A lower bound worked in full for vinylsilylene (H₂CCHSiH), (4e, 4o)

The model geometry is planar Cs, with these bond lengths in Å: Si–C1 1.89; C1–C2 1.35; Si–H1 1.53; C1–H2 1.09; C2–H3 1.09; C2–H4 1.09. Angles: Si–C1–C2 118°, H2–C1–C2 118°, H3–C2–C1 121°, H4–C2–C1 123°, H1–Si–C1 96°. Dihedrals: Si–C1–C2–H3 0°, H1–Si–C1–C2 180°. H is the Coulomb Hamiltonian of 4 electrons in the 4 natural orbitals of a ¹A′ CASSCF/cc-pVDZ solution, with 13 inner orbitals (12 a′, 1 a″) kept full.

Orbitals (Cs labels; main atomic weights):
1 (a′): on Si; Si 3s 57%, Si 3p 41%
2 (a″): π(C1–C2); C1 2p 49%, C2 2p 46%
3 (a″): mixed π; C2 2p 41%, Si 3p 36%
4 (a″): π*(Si–C1, C1–C2); Si 3p 46%, C1 2p 29%, non-valence 13%

With E_pq = Σ_σ a†_pσ a_qσ, and leaving out the constant energy of the nuclei and inner orbitals, H = Σ h_pq E_pq + ½ Σ (pq|rs)(E_pq E_rs − δ_qr E_ps). The integrals below, rounded to whole millihartrees (mEh), define this finite model, whose lower bounds say nothing about the continuum. Those not related to them by permutation symmetry are zero.
h₁₁ = −1204, h₂₂ = −1213, h₃₃ = −984, h₄₄ = −920, h₂₃ = 51, h₂₄ = −19, h₃₄ = −33
(11|11) = 438, (22|22) = 429, (33|33) = 342, (44|44) = 340, (11|22) = 199, (11|33) = 267, (11|44) = 339, (22|33) = 354, (22|44) = 291, (33|44) = 312
(12|12) = 2, (13|13) = 33, (14|14) = 66, (23|23) = 89, (24|24) = 50, (34|34) = 113
(11|23) = −36, (11|24) = −8, (11|34) = 103, (12|13) = −7, (12|14) = −9, (13|14) = 46, (22|23) = 20, (22|24) = 28, (22|34) = −110, (23|24) = −55, (23|33) = 20, (23|34) = −30, (23|44) = −29, (24|34) = −18, (24|44) = 14, (33|34) = −43, (34|44) = 26

Enclose its lowest singlet energy E by a trial state and a certificate short enough to check.

Energy bounds are rounded outwards (lower ones down, upper ones up), and floors on eigenvalues and the certificate's constant are rounded down. Gaps come from the printed energies.

The determinant Φ with occupations |2200⟩ has E₀ = 2h₁₁ + 2h₂₂ + (11|11) + (22|22) + 4(11|22) − 2(12|12) = −3175. These orthogonal functions have its spin:
E₃₂²Φ/2, with coupling to Φ (23|23) = 89, lies −2h₂₂ + 2h₃₃ − (22|22) + (33|33) − 4(11|22) + 4(11|33) + 2(12|12) − 2(13|13) = 581 above it
E₃₂E₄₂Φ, with squared norm 2 and coupling to Φ 2(23|24) = −110
E₄₁²Φ/2, with coupling to Φ (14|14) = 66
E₃₁E₄₁Φ, with squared norm 2 and coupling to Φ 2(13|14) = 92
E₃₁²Φ/2, with coupling to Φ (13|13) = 33
On Φ and these, H − E₀ has the lower triangle [0; 89, 581; −110, 168, 1678; 66, 0, 0, 742; 92, 0, 4, −344, 1700; 33, 2, 0, 113, −482, 790]. The coefficients 1, −0.16, 0.08, −0.11, −0.1, −0.08 give E ≤ −3175 − 45.2378/1.0769 ≤ −3217.00. Full CI, which is numerically exact, gives E ≤ −3222.042, so the correlation energy E₀ − E is 47.042 mEh.

On 4 electrons, H is a sum over pairs of K = (h + h′)/3 + v, where h and h′ act on the pair's two electrons and v is their repulsion. A singlet has on average 3 singlet and 3 triplet pairs. Each costs at least K's lowest eigenvalue for its spin (the D condition). The normalized pair 11 has 2×(−1204)/3 + 438 = −364.7, and 12 has (−1204 − 1213)/3 + 199 ± 2. Here are K's blocks, as rounded lower triangles, each with a floor on its eigenvalues that was proved by exact elimination.
Singlet 11, 22, 23, 24, 33, 34, 44: [−364.7; 2.0, −379.7; −9.9, 52.3, −289.3; −12.7, 30.6, −176.0, −370.0; 33.0, 89.0, 52.3, −42.4, −314.0; 65.1, −77.8, −36.3, −30.0, −76.4, −209.7; 66.0, 50.0, −25.5, 10.8, 113.0, 21.2, −273.3] ≥ −538.7
Singlet 12, 13, 14: [−604.7; −26.0, −429.3; −23.3, 138.0, −303.0] ≥ −608.6
Triplet 12, 13, 14: [−608.7; −12.0, −495.3; −5.3, 46.0, −435.0] ≥ −610.0
Triplet 23, 24, 34: [−467.3; −66.0, −470.0; −23.7, 6.0, −435.7] ≥ −536.3
So E ≥ −3×608.6 − 3×610.0 = −3655.8, a gap of 922% of the correlation energy.

Holes give the Q condition. The full shell has the Fock elements F₁₁ = −1204 + 438 + 2×199 − 2 + 2×267 − 33 + 2×339 − 66 = 743, F₂₂ = −1213 + 429 + 2×199 − 2 + 2×354 − 89 + 2×291 − 50 = 763, F₃₃ = −984 + 342 + 2×267 − 33 + 2×354 − 89 + 2×312 − 113 = 989, F₄₄ = −920 + 340 + 2×339 − 66 + 2×291 − 50 + 2×312 − 113 = 1075, F₂₃ = −14, F₂₄ = 46 and F₃₄ = −55, and the energy tr(h + F) = −751. Its 4 holes have −F for h and the same repulsion, and form 3 singlet and 3 triplet pairs.
Singlet 11, 22, 23, 24, 33, 34, 44: [−57.3; 2.0, −79.7; −9.9, 34.9, −141.0; −12.7, 17.9, −146.7, −271.7; 33.0, 89.0, 34.9, −42.4, −317.3; 65.1, −77.8, −45.3, −42.3, −34.9, −263.0; 66.0, 50.0, −25.5, −1.9, 113.0, 62.7, −376.7] ≥ −492.9
Singlet 12, 13, 14: [−301.0; −38.3, −277.3; −32.3, 167.3, −201.0] ≥ −411.8
Triplet 12, 13, 14: [−305.0; −24.3, −343.3; −14.3, 75.3, −333.0] ≥ −414.3
Triplet 23, 24, 34: [−319.0; −36.7, −371.7; −14.7, −6.3, −489.0] ≥ −491.1
So E ≥ −751 − 3×492.9 − 3×491.1 = −3703.0, a gap of 1022%.

Subtracting squares first does better. Let γ_pq = ⟨E_pq⟩ and Γ_pq,rs = Σ_στ ⟨a†_pσ a†_qτ a_sτ a_rσ⟩ = Γ_qp,sr = Γ_rs,pq in a real state, so that ⟨H⟩ = Σ h_pq γ_pq + ½ Σ (pr|qs) Γ_pq,rs. ‖B‖² is ⟨B†B⟩ summed over any spin components, P†_pq = a†_p↑a†_q↓ + a†_q↑a†_p↓ (one term if p = q), and σ_pq = a†_p σ a_q with Pauli's matrices.
s₁ = ‖E₃₄ + 0.87E₁₁ − 0.87E₂₂ + 0.61E₄₃‖² = 0.7569γ₁₁ + 0.7569γ₂₂ + 0.3721γ₃₃ + γ₄₄ + 0.7569Γ₁₁,₁₁ − 1.5138Γ₁₂,₁₂ + 0.7569Γ₂₂,₂₂ + 1.3721Γ₃₄,₄₃ + 2.8014Γ₁₃,₁₄ − 2.8014Γ₂₃,₂₄ + 1.22Γ₃₃,₄₄
s₂ = ‖P†₂₂ + 0.37P†₂₃ + 0.17P†₃₃ − 0.1P†₃₄‖² = 1.3227 − 1.1369γ₂₂ − 0.1758γ₃₃ − 0.01γ₄₄ − 0.8658γ₂₃ + 0.074γ₂₄ + 0.034γ₃₄ + 0.5Γ₂₂,₂₂ + 0.1369Γ₂₃,₂₃ + 0.1369Γ₂₃,₃₂ + 0.01445Γ₃₃,₃₃ + 0.01Γ₃₄,₃₄ + 0.01Γ₃₄,₄₃ + 0.74Γ₂₂,₂₃ + 0.17Γ₂₂,₃₃ − 0.2Γ₂₂,₃₄ + 0.1258Γ₂₃,₃₃ − 0.074Γ₂₃,₃₄ − 0.074Γ₂₃,₄₃ − 0.034Γ₃₃,₃₄
s₃ = ‖σ₂₂ − 0.36σ₂₄‖² = 3γ₂₂ + 0.3888γ₄₄ − 2.16γ₂₄ − 3Γ₂₂,₂₂ − 0.2592Γ₂₄,₂₄ − 0.1296Γ₂₄,₄₂ + 2.16Γ₂₂,₂₄
s₄ = ‖P†₂₃ − 0.35P†₂₂ − 0.12P†₃₃ + 0.02P†₃₄‖² = 2.1377 − 1.1225γ₂₂ − 1.0148γ₃₃ − 0.0004γ₄₄ + 0.94γ₂₃ − 0.04γ₂₄ + 0.0048γ₃₄ + 0.06125Γ₂₂,₂₂ + Γ₂₃,₂₃ + Γ₂₃,₃₂ + 0.0072Γ₃₃,₃₃ + 0.0004Γ₃₄,₃₄ + 0.0004Γ₃₄,₄₃ − 0.7Γ₂₂,₂₃ + 0.042Γ₂₂,₃₃ − 0.014Γ₂₂,₃₄ − 0.24Γ₂₃,₃₃ + 0.04Γ₂₃,₃₄ + 0.04Γ₂₃,₄₃ − 0.0048Γ₃₃,₃₄
s₅ = ‖P†₁₄ + 0.83P†₁₃ − 0.28P†₁₂‖² = 3.5346 − 1.7673γ₁₁ − 0.0784γ₂₂ − 0.6889γ₃₃ − γ₄₄ + 0.4648γ₂₃ + 0.56γ₂₄ − 1.66γ₃₄ + 0.0784Γ₁₂,₁₂ + 0.0784Γ₁₂,₂₁ + 0.6889Γ₁₃,₁₃ + 0.6889Γ₁₃,₃₁ + Γ₁₄,₁₄ + Γ₁₄,₄₁ − 0.4648Γ₁₂,₁₃ − 0.56Γ₁₂,₁₄ − 0.4648Γ₁₂,₃₁ − 0.56Γ₁₂,₄₁ + 1.66Γ₁₃,₁₄ + 1.66Γ₁₃,₄₁
s₆ = ‖P†₁₁ − 0.87P†₂₂ + 0.18P†₃₄ − 0.11P†₂₄‖² = 1.8459 − γ₁₁ − 0.769γ₂₂ − 0.0324γ₃₃ − 0.0445γ₄₄ + 0.0396γ₂₃ − 0.1914γ₂₄ + 0.5Γ₁₁,₁₁ + 0.37845Γ₂₂,₂₂ + 0.0121Γ₂₄,₂₄ + 0.0121Γ₂₄,₄₂ + 0.0324Γ₃₄,₃₄ + 0.0324Γ₃₄,₄₃ − 0.87Γ₁₁,₂₂ − 0.22Γ₁₁,₂₄ + 0.36Γ₁₁,₃₄ + 0.1914Γ₂₂,₂₄ − 0.3132Γ₂₂,₃₄ − 0.0396Γ₂₄,₃₄ − 0.0396Γ₂₄,₄₃
s₇ = ‖P†₂₂ + 0.85P†₁₁ + 0.23P†₃₃ + 0.21P†₄₄‖² = 1.8195 − 0.7225γ₁₁ − γ₂₂ − 0.0529γ₃₃ − 0.0441γ₄₄ + 0.36125Γ₁₁,₁₁ + 0.5Γ₂₂,₂₂ + 0.02645Γ₃₃,₃₃ + 0.02205Γ₄₄,₄₄ + 0.85Γ₁₁,₂₂ + 0.1955Γ₁₁,₃₃ + 0.1785Γ₁₁,₄₄ + 0.23Γ₂₂,₃₃ + 0.21Γ₂₂,₄₄ + 0.0483Γ₃₃,₄₄
s₈ = ‖σ₄₄ + 0.41σ₃₄ + 0.34σ₄₃‖² = 0.3468γ₃₃ + 3.5043γ₄₄ + 2.04γ₃₄ − 0.5674Γ₃₄,₃₄ − 0.2837Γ₃₄,₄₃ − 3Γ₄₄,₄₄ − 0.8364Γ₃₃,₄₄ − 4.5Γ₃₄,₄₄
s₉ = ‖P†₁₃ + 0.65P†₁₂ − 0.64P†₁₄‖² = 3.6642 − 1.8321γ₁₁ − 0.4225γ₂₂ − γ₃₃ − 0.4096γ₄₄ − 1.3γ₂₃ + 0.832γ₂₄ + 1.28γ₃₄ + 0.4225Γ₁₂,₁₂ + 0.4225Γ₁₂,₂₁ + Γ₁₃,₁₃ + Γ₁₃,₃₁ + 0.4096Γ₁₄,₁₄ + 0.4096Γ₁₄,₄₁ + 1.3Γ₁₂,₁₃ − 0.832Γ₁₂,₁₄ + 1.3Γ₁₂,₃₁ − 0.832Γ₁₂,₄₁ − 1.28Γ₁₃,₁₄ − 1.28Γ₁₃,₄₁

In ⟨H⟩ − 9s₁ − 120s₂ − 18.6s₃ − 13s₄ − 31.7s₅ − 108s₆ − 112s₇ − 11.7s₈ − 0.5s₉, these coefficients change:
constant: −1.3227×120 − 2.1377×13 − 3.5346×31.7 − 1.8459×108 − 1.8195×112 − 3.6642×0.5 ≥ −703.54
γ₁₁: −1204 − 0.7569×9 + 1.7673×31.7 + 108 + 0.7225×112 + 1.8321×0.5 ≈ −964.95
γ₂₂: −1213 − 0.7569×9 + 1.1369×120 − 3×18.6 + 1.1225×13 + 0.0784×31.7 + 0.769×108 + 112 + 0.4225×0.5 ≈ −926.84
γ₃₃: −984 − 0.3721×9 + 0.1758×120 + 1.0148×13 + 0.6889×31.7 + 0.0324×108 + 0.0529×112 − 0.3468×11.7 + 0.5 ≈ −925.36
γ₄₄: −920 − 9 + 0.01×120 − 0.3888×18.6 + 0.0004×13 + 31.7 + 0.0445×108 + 0.0441×112 − 3.5043×11.7 + 0.4096×0.5 ≈ −934.38
γ₂₃: 102 + 0.8658×120 − 0.94×13 − 0.4648×31.7 − 0.0396×108 + 1.3×0.5 ≈ 175.32
γ₂₄: −38 − 0.074×120 + 2.16×18.6 + 0.04×13 − 0.56×31.7 + 0.1914×108 − 0.832×0.5 ≈ −3.68
γ₃₄: −66 − 0.034×120 − 0.0048×13 + 1.66×31.7 − 2.04×11.7 − 1.28×0.5 ≈ −42.03
Γ₁₁,₁₁: 219 − 0.7569×9 − 0.5×108 − 0.36125×112 ≈ 117.73
Γ₁₂,₁₂: 199 + 1.5138×9 − 0.0784×31.7 − 0.4225×0.5 ≈ 209.93
Γ₁₂,₂₁: 2 − 0.0784×31.7 − 0.4225×0.5 ≈ −0.7
Γ₁₃,₁₃: 267 − 0.6889×31.7 − 0.5 ≈ 244.66
Γ₁₃,₃₁: 33 − 0.6889×31.7 − 0.5 ≈ 10.66
Γ₁₄,₁₄: 339 − 31.7 − 0.4096×0.5 ≈ 307.1
Γ₁₄,₄₁: 66 − 31.7 − 0.4096×0.5 ≈ 34.1
Γ₂₂,₂₂: 214.5 − 0.7569×9 − 0.5×120 + 3×18.6 − 0.06125×13 − 0.37845×108 − 0.5×112 ≈ 105.82
Γ₂₃,₂₃: 354 − 0.1369×120 − 13 ≈ 324.57
Γ₂₃,₃₂: 89 − 0.1369×120 − 13 ≈ 59.57
Γ₂₄,₂₄: 291 + 0.2592×18.6 − 0.0121×108 ≈ 294.51
Γ₂₄,₄₂: 50 + 0.1296×18.6 − 0.0121×108 ≈ 51.1
Γ₃₃,₃₃: 171 − 0.01445×120 − 0.0072×13 − 0.02645×112 = 166.21
Γ₃₄,₃₄: 312 − 0.01×120 − 0.0004×13 − 0.0324×108 + 0.5674×11.7 ≈ 313.93
Γ₃₄,₄₃: 113 − 1.3721×9 − 0.01×120 − 0.0004×13 − 0.0324×108 + 0.2837×11.7 ≈ 99.27
Γ₄₄,₄₄: 170 − 0.02205×112 + 3×11.7 ≈ 202.63
Γ₁₁,₂₂: 2 + 0.87×108 − 0.85×112 = 0.76
Γ₁₁,₂₄: −18 + 0.22×108 = 5.76
Γ₁₁,₃₃: 33 − 0.1955×112 ≈ 11.1
Γ₁₁,₃₄: 92 − 0.36×108 = 53.12
Γ₁₁,₄₄: 66 − 0.1785×112 ≈ 46.01
Γ₁₂,₁₃: −72 + 0.4648×31.7 − 1.3×0.5 ≈ −57.92
Γ₁₂,₁₄: −16 + 0.56×31.7 + 0.832×0.5 ≈ 2.17
Γ₁₂,₃₁: −14 + 0.4648×31.7 − 1.3×0.5 ≈ 0.08
Γ₁₂,₄₁: −18 + 0.56×31.7 + 0.832×0.5 ≈ 0.17
Γ₁₃,₁₄: 206 − 2.8014×9 − 1.66×31.7 + 1.28×0.5 ≈ 128.81
Γ₁₃,₄₁: 92 − 1.66×31.7 + 1.28×0.5 ≈ 40.02
Γ₂₂,₂₃: 40 − 0.74×120 + 0.7×13 = −39.7
Γ₂₂,₂₄: 56 − 2.16×18.6 − 0.1914×108 ≈ −4.85
Γ₂₂,₃₃: 89 − 0.17×120 − 0.042×13 − 0.23×112 ≈ 42.29
Γ₂₂,₃₄: −110 + 0.2×120 + 0.014×13 + 0.3132×108 ≈ −51.99
Γ₂₂,₄₄: 50 − 0.21×112 = 26.48
Γ₂₃,₂₄: −220 + 2.8014×9 ≈ −194.79
Γ₂₃,₃₃: 40 − 0.1258×120 + 0.24×13 ≈ 28.02
Γ₂₃,₃₄: −60 + 0.074×120 − 0.04×13 = −51.64
Γ₂₃,₄₃: 0.074×120 − 0.04×13 = 8.36
Γ₂₄,₃₄: −58 + 0.0396×108 ≈ −53.72
Γ₂₄,₄₃: −36 + 0.0396×108 ≈ −31.72
Γ₃₃,₃₄: −86 + 0.034×120 + 0.0048×13 ≈ −81.86
Γ₃₃,₄₄: 113 − 1.22×9 − 0.0483×112 + 0.8364×11.7 ≈ 106.4
Γ₃₄,₄₄: 52 + 4.5×11.7 = 104.65
Sharing each, unrounded, among its equal moments gives new integrals, and a new K.
Singlet 11, 22, 23, 24, 33, 34, 44: [−407.85; 0.76, −406.26; −9.90, 13.25, −233.26; 4.07, −4.30, −159.40, −274.79; 11.10, 42.29, 61.14, −42.43, −284.48; 37.56, −36.76, −22.25, −13.50, −67.79, −206.71; 46.01, 26.48, −25.46, 18.93, 106.40, 64.09, −217.66] ≥ −421.44
Singlet 12, 13, 14: [−421.37; 0.30, −374.78; 0.55, 77.41, −291.92] ≥ −421.38
Triplet 12, 13, 14: [−419.97; 0.22, −396.10; 0.39, 37.39, −360.11] ≥ −419.98
Triplet 23, 24, 34: [−352.40; −49.40, −377.00; −29.39, 18.22, −405.24] ≥ −419.77
So E ≥ −703.54 − 3×421.44 − 3×419.98 = −3227.80, a gap of 12%, and with the short trial state −3227.80 ≤ E ≤ −3217.00.

What each square buys, with the weights optimized afresh each time:
square | E ≥ with those up to it | E ≥ with all but it
s₁ | −3364.7 | −3238.7
s₂ | −3320.4 | −3269.8
s₃ | −3283.1 | −3303.9
s₄ | −3278.3 | −3228.2
s₅ | −3273.9 | −3240.2
s₆ | −3268.1 | −3269.6
s₇ | −3231.8 | −3267.7
s₈ | −3227.3 | −3231.6
s₉ | −3227.0 | −3227.3

A semidefinite program over all squares of aa, a†a† and a†a (DQG) certifies −3222.304 (a gap of 0.56%, in 0.04 s). Adding T1 and T2′, the sums of two squares of cubic operators whose three-electron terms cancel, gives −3222.043 (exact but for rounding).